Moment hierarchy for the mixed-field Ising antiferromagnet on the plaquette square lattice, J = (1, 0.3), g = 2, h = 0.4

Spins 1/2 with Pauli matrices X, Y, Z sit on the infinite plaquette square lattice. Its 2D cell has four sites (A1 to A4), and A2(0,−1) is A2 shifted by (0,−1) cells. Each cell's eight bonds form two symmetry classes:
class 1, J₁ = 1: A1–A2, A1–A4, A2–A3, A3–A4 (making squares)
class 2, J₂ = 0.3: A1–A2(0,−1), A1–A4(−1,0), A2–A3(−1,0), A3–A4(0,1) (making squares)
H = Σ J ZᵢZⱼ − h Σ Xᵢ − g Σ Zᵢ counts each bond once, with g = 2 and h = 0.4. Bound the ground-state energy per site, e.

Bounds and proved ranges are rounded outwards (lower ends down, upper ends up), and a tiny safety margin can shift even round values. Gaps and percentages come from the printed numbers.

Let z₁, z₂ be the means of ⟨ZZ⟩ over each class, x that of ⟨X⟩ over the sites and m that of ⟨Z⟩ over the sites. Then e = z₁ + 0.3 z₂ − 0.4 x − 2m. Squares give a first bound. Products are symmetrized, so that anticommuting strings cancel, and a string outside H is bounded by ±1.
Call A1 site 0 and A2, A4, A2(0,−1), A4(−1,0) sites 1 to 4, with T₁ = Z₀Z₁+Z₀Z₂, T₂ = Z₀Z₃+Z₀Z₄, T₃ = X₀ and T₄ = Z₀. For V = −1.34 − 0.49 T₁ − 0.14 T₂ + 0.39 T₃ + T₄,
  0 ≤ V² = 1.7956 + 1.3132 T₁ + 0.3752 T₂ − 1.0452 T₃ − 2.68 T₄ + 0.2401 T₁² + 0.1372 T₁T₂ − 0.3822 T₁T₃ − 0.98 T₁T₄ + 0.0196 T₂² − 0.1092 T₂T₃ − 0.28 T₂T₄ + 0.1521 T₃² + 0.78 T₃T₄ + T₄².
On average T₁ = 2z₁, T₂ = 2z₂, T₃ = x, T₄ = m, T₁² ≤ 4, T₁T₂ ≤ 4, T₁T₃ = 0, T₁T₄ = 2m, T₂² ≤ 4, T₂T₃ = 0, T₂T₄ = 2m, T₃² = 1, T₃T₄ = 0 and T₄² = 1, so 2.6264 z₁ + 0.7504 z₂ − 1.0452 x − 5.2 m ≥ −4.5353.
Multiplying by 0.3807 gives e ≥ −1.72659 + R, with the remainder R = 0.00013 z₁ + 0.01433 z₂ − 0.0021 x − 0.02036 m (rounded away from zero). Since z₁ ≥ −1, z₂ ≥ −1, x ≤ 1 and m ≤ 1, R ≥ −0.03692. So e ≥ −1.7636.

Any state bounds e from above. These repeat a unit along the given cell vectors, perhaps with commuting or disjoint gates on top, so that interval arithmetic can evaluate them on the infinite lattice.
optimized unit | repeated by | e ≤
four unentangled spins | (1,0) (0,1) | −1.3701
four spins with 8 commuting gates exp(−iθSᶻSᶻ), one a bond, in local axes | (1,0) (0,1) | −1.3706
one 16-site cluster | (2,0) (0,2) | −1.3707
one 16-site cluster joined by three 4-site gates | (2,0) (1,−2) | −1.3707

The matrix ⟨P†Q⟩ over any list of operators is positive semidefinite in every state. A ground state averaged over symmetries keeps its energy, so entries can be equated under translations and 8 point operations, and many vanish or coincide by spin symmetries and time reversal. Optimizing over the remaining entries, or moments, is a semidefinite program, whose dual certificate is verified in interval arithmetic. The list is centred on A1, with 1 included, and reach is the sum of an operator's sites' distances from the centre, in bonds. For example, with A1, A2, A2(0,−1), A4 as sites 0 to 3, the matrix's real part includes
P \ Q | Z₀ | Z₁ | Z₂ | Z₃ | iY₀
Z₀ | 1 | z₁ | z₂ | z₁ | x
Z₁ | z₁ | 1 | ⟨Z₁Z₂⟩ | ⟨Z₁Z₃⟩ | 0
Z₂ | z₂ | ⟨Z₁Z₂⟩ | 1 | ⟨Z₂Z₃⟩ | 0
Z₃ | z₁ | ⟨Z₁Z₃⟩ | ⟨Z₂Z₃⟩ | 1 | 0
iY₀ | x | 0 | 0 | 0 | 1

rung | operators added (how many) | moments | e ≥ | relative gap to −1.3707 | uncertified z₁, z₂, x, m | seconds
1 | X, Y, Z to reach 1 (15); H's own bond strings to reach 1 (4) | 37 | −1.3944 | 1.7% | −0.77, −0.76, 0.43, 0.11 | <0.1
2 | X, Y, Z to reach 2 (39) | 105 | −1.3875 | 1.2% | −0.78, −0.77, 0.40, 0.11 | <0.1
3 | other Pauli strings on bonds to reach 1 (32) | 263 | −1.3738 | 0.23% | −0.81, −0.80, 0.35, 0.09 | <0.1
4 | products of spins two steps apart to reach 2 (126) | 1326 | −1.3718 | 0.080% | −0.81, −0.81, 0.34, 0.09 | 2
5 | X, Y, Z to reach 4 (123); H's own bond strings to reach 3 (16); three-spin products to reach 2 (162) | 6853 | −1.3711 | 0.029% | −0.82, −0.82, 0.34, 0.09 | 89
Three-spin products live on connected triples.

Starting from rung 4's −1.3718, each group of operators is either dropped or extended by one shell, and the extensions' gains were used to choose rung 5:
operators | e ≥ if dropped | next reach (how many) | moments | e ≥ if extended
X, Y, Z | −1.3719 | 3 (75) | 2041 | −1.3716
H's own bond strings | −1.3718 | 3 (16) | 1562 | −1.3717
other Pauli strings on bonds | −1.3722 | not run | – | –
products of spins two steps apart | −1.3738 | not run | – | –
three-spin products | absent | 2 (162) | 1396 | −1.3714

Rung 5 raises the −1.7636 worked out above to −1.3711, with a separate certificate that isn't printed. So −1.3711 ≤ e ≤ −1.3707. Diagonalizing 16 sites with periods (2,0) (0,2) gives an uncertified −1.3707. Minimizing and maximizing a mean under rung 4 and e ≤ −1.3707 bounds it too.
symmetry-averaged mean | rung 5, uncertified | best trial state | proved range
z₁ | −0.817 | −0.820 | −0.855 to −0.765
z₂ | −0.815 | −0.818 | −0.854 to −0.763
x | 0.338 | 0.335 | not run
m | 0.087 | 0.086 | 0.068 to 0.113
ZZ on A1–A3 (2 steps) | 0.832 | not run | 0.788 to 0.866
ZZ on A1–A3(−1,0) (2 steps) | 0.831 | not run | 0.788 to 0.865
ZZ on A1–A2(1,0) (3 steps) | −0.815 | not run | −0.854 to −0.762
ZZ on A1–A2(1,−1) (3 steps) | −0.815 | not run | not run
ZZ on A1–A1(1,1) (4 steps) | 0.831 | not run | not run

At other values of h, rung 4 and a state with commuting gates, its repeating unit and angles chosen afresh for each row, give these bounds, beside the rung's uncertified means:
h | e ≥ | e ≤ | relative gap | z₁ | z₂ | x | m | ZZ on A1–A3
0 | −1.3001 | −1.2999 | 0.015% | −1.00 | −1.00 | 0.00 | 0.00 | 1.00
0.2 | −1.3186 | −1.3184 | 0.015% | −0.95 | −0.95 | 0.18 | 0.03 | 0.95
0.6 | −1.4543 | −1.4500 | 0.30% | −0.64 | −0.63 | 0.48 | 0.17 | 0.70
0.8 | −1.5623 | −1.5518 | 0.68% | −0.46 | −0.43 | 0.60 | 0.25 | 0.57
1.2 | −1.8412 | −1.8149 | 1.4% | −0.17 | −0.08 | 0.78 | 0.36 | 0.37